Randomly frozen atoms in a harmonic triangular bilayer: the zero-point energy

Atoms of mass 1 on the infinite triangular bilayer (one layer directly above the other) have one displacement x each. A site has 6 in-plane bonds and 1 interlayer bond. A bond costs ½K(x_i − x_j)², with K = 1 (in-plane) and 3 (interlayer). Independently, with probability 1/5, each atom is frozen in place.
Bound the quantum ground-state energy per atom, e, with ħ = 1.

Bounds and ranges, including those in percent, are rounded outwards (lower ends down, upper ends up). Gaps and other percentages come from the printed bounds.

Let ξ = 1 or 0 be the factor on an atom's inverse mass, so that ξ_k = ⟨ξᵏ⟩ = 0.8 for every k ≥ 1. With D the force-constant matrix in mass-weighted coordinates, e = ½ tr √D per atom. This is 1.453540 to 1.453564 if every ξ = 1, and 0 if every ξ = 0. It is jointly concave in the ξ's and, as a trace norm, jointly convex in their square roots. By Jensen's inequality, the uniform crystal with ξ = 0.8 gives e ≤ 1.301, and that with ξ = 0.64 = ⟨√ξ⟩² gives e ≥ 1.162. The latter is also the energy of two pure domains, up to rounding.

At most μ₀ = 0.8 mode per atom can have ω > 0. The moments μ_k = tr Dᵏ per atom are sums over closed walks on the atoms. Staying has the weight 9/m, and stepping along a bond −K/m. Using one atom j times brings a factor ξ_j:
μ₁ = 9ξ₁ = 7.2
μ₂ = 81ξ₂ + 15ξ₁² = 74.4
μ₃ = 729ξ₃ + 405ξ₁ξ₂ − 12ξ₁³ = 836.256
μ₄ = 6561ξ₄ + 4860ξ₁ξ₃ + 2517ξ₂² − 156ξ₁²ξ₂ + 132ξ₁⁴ = 9944.2752
μ₅ = 59049ξ₅ + 54675ξ₁ξ₄ + 58590ξ₂ξ₃ + 1350ξ₁²ξ₃ + 1290ξ₁ξ₂² + 5160ξ₁³ξ₂ − 600ξ₁⁵ = 122997.408

Now 2e sums ω over the modes, and μ_k sums ω²ᵏ. By Hölder's inequality, e ≤ ½√(μ₀μ₁) ≤ 1.2001 and e ≥ ½√(μ₁³/μ₂) ≥ 1.1199. Polynomials that are nonnegative for ω ≥ 0 and have no odd power beyond ω, summed over the modes, do better:
(ω − 3)⁴(ω² + 12ω + 45) = ω⁶ − 45ω⁴ + 1215ω² − 3888ω + 3645 ≥ 0, so 7776e ≤ 3645μ₀ + 1215μ₁ − 45μ₂ + μ₃, or e ≤ 1.1770.
ω(ω − 3)⁴(ω³ + 12ω² + 52.2ω + 86.4) = ω⁸ − 37.8ω⁶ + 567ω⁴ − 5103ω² + 6998.4ω ≥ 0, so 13996.8e ≥ 5103μ₁ − 567μ₂ + 37.8μ₃ − μ₄, or e ≥ 1.1590.

Such polynomials with n double roots need the moments up to μ_2n, and the best roots are Gauss nodes. The moments are exact, from an expansion in the fluctuations of ξ with the listed number of terms.
n | μ_2n/μ_(2n−1) | terms | e ≥ | e ≤ | gap/upper bound | seconds from n − 1 to n
2 | 11.9 | 589 | 1.1645 | 1.1758 | 0.96% | 0.006
3 | 12.7 | 5291 | 1.17097 | 1.17360 | 0.22% | 0.02
4 | 13.2 | 43440 | 1.17254 | 1.17330 | 0.065% | 0.1
5 | 13.5 | 340786 | 1.172987 | 1.173225 | 0.020% | 1
6 | 13.6 | 2613860 | 1.173128 | 1.173209 | 0.0069% | 10
In all, 1.173128 ≤ e ≤ 1.173209.

The random mixture lies 0.883% to 0.893% above two pure domains. At other probabilities, with n = 5:
probability | μ₁ | μ₂ | e ≥ | e ≤ | excess over domains
0.1 | 8.1 | 85.05 | 1.31403 | 1.31473 | 0.44% to 0.51%
0.25 | 6.75 | 69.1875 | 1.101722 | 1.101862 | 1.05% to 1.08%
0.5 | 4.5 | 44.25 | 0.740360 | 0.740369 | 1.868% to 1.872%
0.75 | 2.25 | 21.1875 | 0.372700 | 0.372701 | 2.561% to 2.564%
0.9 | 0.9 | 8.25 | 0.149640 | 0.149641 | 2.946% to 2.950%